Quantum bond vibrations in a C₁₈H₁₂ skeleton with one four-membered ring, one six-membered ring, one seven-membered ring and one eight-membered ring

In a Su–Schrieffer–Heeger model without Coulomb terms, 18 π electrons in all, each of spin ½, move on 18 carbon atoms, bonded along 1–2–3–4–5–6–7–8–9–10–11–12–13–1, 4–12, 5–18–17–16–15–14–7, 6–9. The one-electron matrix h has −t on each of the 21 bonds, and each t is the coordinate of its own untruncated oscillator, with the potential (t − 1)²/κ and the quantum ω. In units of an unstrained bond's hopping, κ = 0.8 and ω = 0.05. Enclose the ground energy E, counted from the free oscillators' zero-point energy.

Bounds are rounded outwards (lower ones down, upper ones up), and both terms of a bond's energy are rounded so as to lower it. The tables' gaps come from the printed numbers.

At t = 1, det(x + h) = x¹⁸ − 21x¹⁶ + 178x¹⁴ − 790x¹² − 2x¹¹ + 1991x¹⁰ + 16x⁹ − 2881x⁸ − 46x⁷ + 2294x⁶ + 54x⁵ − 897x⁴ − 18x³ + 131x² − 4x − 4. The occupied Hückel levels are −2.530, −2.139, −1.803, −1.552, −1.451, −1.107, −0.916, −0.372, −0.252, which before rounding give −24.246. A Lewis structure that doubles 1–13, 2–3, 4–12, 5–18, 6–9, 7–8, 10–11, 14–15, 16–17, at t = 1.8, gives E ≤ −9·2.8 = −25.2.

At any geometry the electrons' energy is at least −tr|X|, with X = h − μ, and tr|X| ≤ tr(A + XA⁻¹X)/2 for every matrix A > 0. That is quadratic in the t's, so H lies above a set of softened harmonic oscillators. For μ = 0 and a diagonal A, each atom adds −A/2. A bond gains −ct², with c the mean of 1/A on its two atoms, and its ground energy is −c/(1 − κc) + (ω/2)(√(1 − κc) − 1).
A = 2.3, as in McClelland's bound, gives E ≥ −18·1.15 − 21(0.6667 + 0.0049) = −34.8036. Better, take A = 2.2 on the twelve atoms with two bonds and 2.6 on the six atoms with three bonds:
eight bonds of type 2–2: c = 5/11, 1 − κc = 7/11, energy −0.7143 − 0.0051
eight bonds of type 2–3: c = 60/143, 1 − κc = 95/143, energy −0.6316 − 0.0047
five bonds of type 3–3: c = 5/13, 1 − κc = 9/13, energy −0.5556 − 0.0042
So E ≥ −(12·2.2 + 6·2.6)/2 − 8·0.7194 − 8·0.6363 − 5·0.5598 = −34.6446.

From above, relaxing the bonds to t = 1 + κp, with p the bond order, moves the levels to −3.59, −3.11, −2.67, −2.33, −2.17, −1.63, −1.41, −0.66, −0.54, at an elastic cost of 6.027. From the unrounded levels, that determinant gives E ≤ −30.174, and mixing in states with one phonon and one electron–hole pair gives E ≤ −30.215 (50 ms). The unrounded levels' HOMO–LUMO gap goes from 0.426 to 1.038. The tables give upper minus lower bound relative to the upper bound's gain over Hückel, here 5.969. The choice A = |X|, with μ at the Fermi level, makes the inequality exact at one geometry. At the relaxed one its diagonal is 2.03, 2.02, 1.99, 2.24, 2.22, 1.99, 2.14, 1.70, 2.14, 1.97, 1.91, 2.28, 1.98, 1.89, 1.95, 1.91, 1.96, 1.89. The first two rows are worked above, and the last bound is a separate certificate with a full matrix A.
A | E ≥ | gap
a number | −34.8036 | 77%
by number of bonds | −34.6446 | 74%
|X| with every t ≈ 1.46 | no bound: the oscillators are unstable | undefined
|X| at the relaxed geometry | no bound: the oscillators are unstable | undefined
optimized (0.2 s) | −30.367 | 2.5%

The optimized A leaves frequencies of 0.21 to 0.84 times ω. Against the determinant it loses 0.193, 2.0% of that in the potential's minimum and 98.0% in zero-point energy, while the phonon admixture gains 0.041. Uncertified:
bonds | Hückel p | relaxed t | mean t in the lower bound
1–2 | 0.64 | 1.51 | 1.51
1–13 | 0.68 | 1.55 | 1.55
2–3 | 0.68 | 1.54 | 1.54
3–4 | 0.62 | 1.50 | 1.50
4–5 | 0.41 | 1.28 | 1.29
4–12 | 0.54 | 1.46 | 1.45
5–6 | 0.65 | 1.59 | 1.57
5–18 | 0.50 | 1.35 | 1.36
6–7 | 0.22 | 1.10 | 1.12
6–9 | 0.52 | 1.39 | 1.39
7–8 | 0.62 | 1.45 | 1.45
7–14 | 0.67 | 1.60 | 1.57
8–9 | 0.48 | 1.48 | 1.46
9–10 | 0.51 | 1.34 | 1.35
10–11 | 0.76 | 1.67 | 1.65
11–12 | 0.47 | 1.31 | 1.32
12–13 | 0.60 | 1.49 | 1.49
14–15 | 0.58 | 1.40 | 1.42
15–16 | 0.70 | 1.62 | 1.59
16–17 | 0.56 | 1.38 | 1.40
17–18 | 0.72 | 1.64 | 1.61

one change | range of relaxed t | E ≥, relaxed A | E ≥, optimized A | E ≤ | gap
ω = 0.03 | as above | unstable | −30.291 | −30.199 | 1.5%
ω = 0.3 | as above | unstable | −31.246 | −30.389 | 14%
ω = 0.5 | as above | unstable | −31.884 | −30.502 | 22%
ω = 1 | as above | unstable | −33.330 | −30.725 | 40%
κ = 0.1 | 1.02 to 1.08 | −25.010 | −25.010 | −24.985 | 3.4%
κ = 0.2 | 1.04 to 1.16 | −25.774 | −25.773 | −25.726 | 3.2%
κ = 0.3 | 1.05 to 1.24 | −26.538 | −26.537 | −26.469 | 3.1%
κ = 1.2 | 1.16 to 2.05 | unstable | −33.486 | −33.277 | 2.3%
κ = 1.5 | 1.22 to 2.35 | unstable | −35.874 | −35.629 | 2.2%